Lowest level of a polyomino of 16 squares with free and hard walls

· A B · ·
C D E · F
G H I J K
L M N O P

In the union of these 16 unit squares, a particle has the energy ∫|∇ψ|² + ∮αψ², so that ∂ψ/∂n + αψ = 0 on the boundary. Here α = ∞ (hard, ψ = 0) along the left of CGL and the left of F; and α = 0 (free, or Neumann) on every other wall. Bound the lowest eigenvalue λ, in the continuum. How does λ respond to a change of one wall?

Bounds are rounded outwards (lower ones down, upper ones up). Gaps come from the printed bounds.

Along a straight run of squares, the energy per unit probability is at least the lowest level of an interval with the same length and end coefficients.

direction | runs | length | α at the ends | level ≥
along x | AB | 2 | 0, 0 | 0
along x | CDE | 3 | 0, ∞ | 0.274
along x | F | 1 | 0, ∞ | 2.467
along x | GHIJK, LMNOP | 5 | 0, ∞ | 0.098
along y | ADHM, BEIN | 4 | 0, 0 | 0
along y | CGL, FKP | 3 | 0, 0 | 0
along y | JO | 2 | 0, 0 | 0

No square's two runs are cheaper than A's, so slicing gives only λ ≥ 0.

From above, try a piecewise bilinear ψ with these corner values:

 · 18 19 20  ·  ·
 0 13 17 19  0  1
 0  9 14 14  0  4
 0  7 12 12 10  8
 0  7 11 13 12 11

Summed over A to P, ∫|∇ψ|² = (120 + 28 + 766 + 196 + 106 + 60 + 394 + 174 + 24 + 624 + 336 + 294 + 124 + 10 + 28 + 52)/6 = 556 and ∫ψ² = (10158 + 12670 + 1468 + 6418 + 9268 + 84 + 772 + 4056 + 6096 + 3192 + 1248 + 588 + 3142 + 5188 + 4984 + 3808)/36 = 6095/3. So λ ≤ 1668/6095 ≤ 0.2737.

Hersch's method gives each shared edge its own number p, and adds p∫ψ² over that edge to the energy on one side and −p∫ψ² on the other, which changes nothing in total. Each square then separates into intervals with these Robin coefficients at their ends (α at walls), and λ is at least the lowest square's level. The table gives each interval's two coefficients and its ground state, with rounded constants and coordinates measured within the square, and adds up the exact levels, each rounded down.

square | x ends: ground state | y ends: ground state | level ≥
A | (0, −0.11): cosh(0.338x) | (0.34, 0): cos(0.552(1−y)) | −0.115 + 0.304 = 0.189
B | (0.11, 0): cos(0.326(1−x)) | (0.09, 0): cos(0.296(1−y)) | 0.106 + 0.087 = 0.193
C | (∞, −0.99): sin(0.173x) | (0.18, 0): cos(0.412(1−y)) | 0.029 + 0.169 = 0.198
D | (0.99, −0.19): cos(0.693x − 0.96) | (0.12, −0.34): cosh(0.530y + 0.23) | 0.479 − 0.282 = 0.197
E | (0.19, 0): cos(0.423(1−x)) | (0.11, −0.09): cos(0.100y − 0.83) | 0.178 + 0.010 = 0.188
F | (∞, 0): sin(πx/2) | (−1.36, 0): cosh(1.50(1−y)) | 2.467 − 2.256 = 0.211
G | (∞, −0.89): sin(0.568x) | (0.07, −0.18): cosh(0.357y + 0.20) | 0.322 − 0.128 = 0.194
H | (0.89, −0.3): sin(0.519x + 0.53) | (0.05, −0.12): cosh(0.279y + 0.18) | 0.269 − 0.078 = 0.191
I | (0.3, 0.01): cos(0.532x − 0.51) | (0.02, −0.11): cosh(0.308y + 0.065) | 0.283 − 0.096 = 0.187
J | (−0.01, 0.34): cos(0.542x + 0.018) | (−0.1, 0): cosh(0.322(1−y)) | 0.293 − 0.104 = 0.189
K | (−0.34, 0): cosh(0.618(1−x)) | (−0.24, 1.36): sin(0.756(1−y) + 0.51) | −0.383 + 0.571 = 0.188
L | (∞, −0.91): sin(0.515x) | (0, −0.07): cosh(0.268y) | 0.265 − 0.072 = 0.193
M | (0.91, −0.32): sin(0.499x + 0.50) | (0, −0.05): cosh(0.225y) | 0.248 − 0.051 = 0.197
N | (0.32, −0.07): cos(0.458x − 0.61) | (0, −0.02): cosh(0.142y) | 0.209 − 0.021 = 0.188
O | (0.07, 0.03): cos(0.314x − 0.22) | (0, 0.1): cos(0.311y) | 0.098 + 0.096 = 0.194
P | (−0.03, 0): cosh(0.174(1−x)) | (0, 0.24): cos(0.471y) | −0.031 + 0.221 = 0.190

Hence λ ≥ 0.187, set by I. Subdividing tightens this. Each row below uses the optimal p on its grid for the lower bound, and Rayleigh–Ritz with piecewise biquadratic functions for the upper one. Graded parts grow as 1:3:5:… from both ends.

parts per side | numbers p | functions | lower | upper | gap/upper | time
1 | 22 | 75 | 0.192 | 0.243 | 21% | 6 ms
2 equal | 108 | 279 | 0.203 | 0.236 | 14% | 10 ms
4 graded | 472 | 1071 | 0.215 | 0.230 | 6.5% | 30 ms
8 graded | 1968 | 4191 | 0.2209 | 0.2271 | 2.7% | 0.1 s
16 graded | 8032 | 16575 | 0.2236 | 0.2262 | 1.1% | 1.3 s

With a single wall changed, the same two methods give these enclosures of λ, for seven of the ten walls.

wall | α | lower | upper
left of CGL | ∞ → 0 | 0.0434 | 0.0449
left of F | ∞ → 0 | 0.09527 | 0.09532
right of FKP | 0 → ∞ | 0.2790 | 0.2803
top of AB | 0 → ∞ | 0.3360 | 0.3432
left of A | 0 → ∞ | 0.3144 | 0.3219
top of F | 0 → ∞ | 0.2256 | 0.2291
bottom of LMNOP | 0 → ∞ | 0.3579 | 0.3588